Temple's inequality for a sum of exponentials

(a) A particle in three dimensions has H = −∇² + V with V = −8e^(−r) − e^(−2r) (ħ²/2m = 1). E₀ is its lowest energy. Enclose E₀ from the mean and variance of H in simple states, with a proved bound on the next level.
(b) As in (a), with V = −12e^(−r) − e^(−2r).

Bounds are rounded outwards (lower ones down, upper ones up), ρ is rounded down, and energy variances are rounded up. Gaps and percentages come from the rounded numbers as printed.

(a) The ground state has no node, so work among s states. On u = rψ, with u(0) = 0, H acts as −u″ + Vu. Put z = 1 − e^(−r) ∈ (0, 1), so that z′ = 1 − z and V = −9 + 10z − z².

Let E₁ be the bottom of the rest of the spectrum in this sector. The Hulthén potential V₀ = −5/z has levels eₙ = −(5 + (n + 1)²)²/(2n + 2)² while (n + 1)² < 5, and a continuum from −5. Since
  z(V − V₀ − 23/5) = 5 − 68z/5 + 10z² − z³ = (z − 4/5)²(6/5 − z) + (36/5)(z − 23/30)² ≥ 0
min–max gives E₁ ≥ −81/16 + 23/5 = −37/80.

If E₁ ≥ ρ, then (H − E₀)(H − ρ) ≥ 0, so a state of mean energy η < ρ and variance σ² gives Temple's bounds η − σ²/(ρ − η) ≤ E₀ ≤ η. Take ρ = −1/2.

For u = φ = z e^(−r/2), (H + 45/4)u = (2/z + 10z − z²)φ. Averaging over the normalized φ², ⟨zⁿ⁺¹⟩/⟨zⁿ⟩ = (n + 3)/(n + 4), so ⟨1/z²⟩ = 3, ⟨1/z⟩ = 3/2, ⟨z⟩ = 3/4, ⟨z²⟩ = 3/5, ⟨z³⟩ = 1/2 and ⟨z⁴⟩ = 3/7. Then
  (u, (H + 45/4)u) = ⟨2/z + 10z − z²⟩ = 3 + 15/2 − 3/5 = 99/10
  ‖(H + 45/4)u‖² = ⟨4/z² + 40 − 4z + 100z² − 20z³ + z⁴⟩ = 12 + 40 − 3 + 60 − 10 + 3/7 = 696/7
so η = −45/4 + 99/10 = −27/20 and σ² = 696/7 − (99/10)² = 993/700. Thus E₀ ≥ −27/20 − (993/700)/(−1/2 + 27/20) = −1437/476 > −3.019.

For u = (1 + 5z/3)φ with φ = z e^(−r), (H + 2)u = (−1/(3z) + 17/3 − 50z/3 + 47z²/3 − 5z³/3)φ. Averaging over the normalized φ², ⟨zⁿ⁺¹⟩/⟨zⁿ⟩ = (n + 3)/(n + 5), so ⟨1/z²⟩ = 6, ⟨1/z⟩ = 2, ⟨z⟩ = 3/5, ⟨z²⟩ = 2/5, ⟨z³⟩ = 2/7, ⟨z⁴⟩ = 3/14, ⟨z⁵⟩ = 1/6 and ⟨z⁶⟩ = 2/15. Then
  ‖u‖² = ⟨1 + 10z/3 + 25z²/9⟩ = 1 + 2 + 10/9 = 37/9
  (u, (H + 2)u) = ⟨−1/(3z) + 46/9 − 65z/9 − 109z²/9 + 220z³/9 − 25z⁴/9⟩ = −2/3 + 46/9 − 13/3 − 218/45 + 440/63 − 25/42 = 149/90
  ‖(H + 2)u‖² = ⟨1/(9z²) − 34/(9z) + 389/9 − 598z/3 + 4108z²/9 − 4870z³/9 + 301z⁴ − 470z⁵/9 + 25z⁶/9⟩ = 2/3 − 68/9 + 389/9 − 598/5 + 8216/45 − 9740/63 + 129/2 − 235/27 + 10/27 = 551/630
so η = −2 + (149/90)/(37/9) = −591/370 and σ² = (551/630)/(37/9) − (149/370)² < 0.0506. Thus E₀ ≥ −591/370 − 0.0506/(−1/2 + 591/370) > −1.644.

So −1.644 ≤ E₀ ≤ −1.597, a gap of 2.9% of the binding energy. Numerically (uncertified) E₀ ≈ −1.6111. On the same scale the lower bounds −3.019 and −1.644 miss it by 87% and 2.0%, and the upper bounds −1.350 and −1.597 by 16% and 0.88%. Weinstein's η − σ, which is first order in σ, gives only E₀ ≥ −1.823 for the last state.

(b) Put z = 1 − e^(−r) ∈ (0, 1), so that z′ = 1 − z and V = −13 + 14z − z².

The Hulthén potential V₀ = −7/z has levels eₙ = −(7 + (n + 1)²)²/(2n + 2)² while (n + 1)² < 7, and a continuum from −7. Since
  z(V − V₀ − 25/4) = 7 − 77z/4 + 14z² − z³ = (z − 3/4)²(199/16 − z) + (1/16)(z − 1/4)² ≥ 0
min–max gives E₁ ≥ −121/16 + 25/4 = −21/16.

Take ρ = −21/16.

For u = φ = z e^(−r/2), (H + 61/4)u = (2/z + 14z − z²)φ. Averaging over the normalized φ², ⟨zⁿ⁺¹⟩/⟨zⁿ⟩ = (n + 3)/(n + 4), so ⟨1/z²⟩ = 3, ⟨1/z⟩ = 3/2, ⟨z⟩ = 3/4, ⟨z²⟩ = 3/5, ⟨z³⟩ = 1/2 and ⟨z⁴⟩ = 3/7. Then
  (u, (H + 61/4)u) = ⟨2/z + 14z − z²⟩ = 3 + 21/2 − 3/5 = 129/10
  ‖(H + 61/4)u‖² = ⟨4/z² + 56 − 4z + 196z² − 28z³ + z⁴⟩ = 12 + 56 − 3 + 588/5 − 14 + 3/7 = 5916/35
so η = −61/4 + 129/10 = −47/20 and σ² = 5916/35 − (129/10)² = 1833/700. Thus E₀ ≥ −47/20 − (1833/700)/(−21/16 + 47/20) = −11327/2324 > −4.874.

For u = (1 + 7z/3)φ with φ = z e^(−3r/2), (H + 3)u = (−2/(3z) + 47/4 − 455z/12 + 95z²/3 − 7z³/3)φ. Averaging over the normalized φ², ⟨zⁿ⁺¹⟩/⟨zⁿ⟩ = (n + 3)/(n + 6), so ⟨1/z²⟩ = 10, ⟨1/z⟩ = 5/2, ⟨z⟩ = 1/2, ⟨z²⟩ = 2/7, ⟨z³⟩ = 5/28, ⟨z⁴⟩ = 5/42, ⟨z⁵⟩ = 1/12 and ⟨z⁶⟩ = 2/33. Then
  ‖u‖² = ⟨1 + 14z/3 + 49z²/9⟩ = 1 + 7/3 + 14/9 = 44/9
  (u, (H + 3)u) = ⟨−2/(3z) + 367/36 − 21z/2 − 2045z²/36 + 644z³/9 − 49z⁴/9⟩ = −5/3 + 367/36 − 21/4 − 2045/126 + 115/9 − 35/54 = −311/378
  ‖(H + 3)u‖² = ⟨4/(9z²) − 47/(3z) + 27161/144 − 67195z/72 + 314633z²/144 − 22106z³/9 + 21235z⁴/18 − 1330z⁵/9 + 49z⁶/9⟩ = 40/9 − 235/6 + 27161/144 − 67195/144 + 314633/504 − 7895/18 + 106175/756 − 665/54 + 98/297 = 2875/2079
so η = −3 + (−311/378)/(44/9) = −5855/1848 and σ² = (2875/2079)/(44/9) − (311/1848)² < 0.255. Thus E₀ ≥ −5855/1848 − 0.255/(−21/16 + 5855/1848) > −3.306.

So −3.306 ≤ E₀ ≤ −3.168, a gap of 4.3% of the binding energy. Numerically (uncertified) E₀ ≈ −3.1807. On the same scale the lower bounds −4.874 and −3.306 miss it by 53% and 3.9%, and the upper bounds −2.350 and −3.168 by 26% and 0.40%. Weinstein's η − σ, which is first order in σ, gives only E₀ ≥ −3.674 for the last state.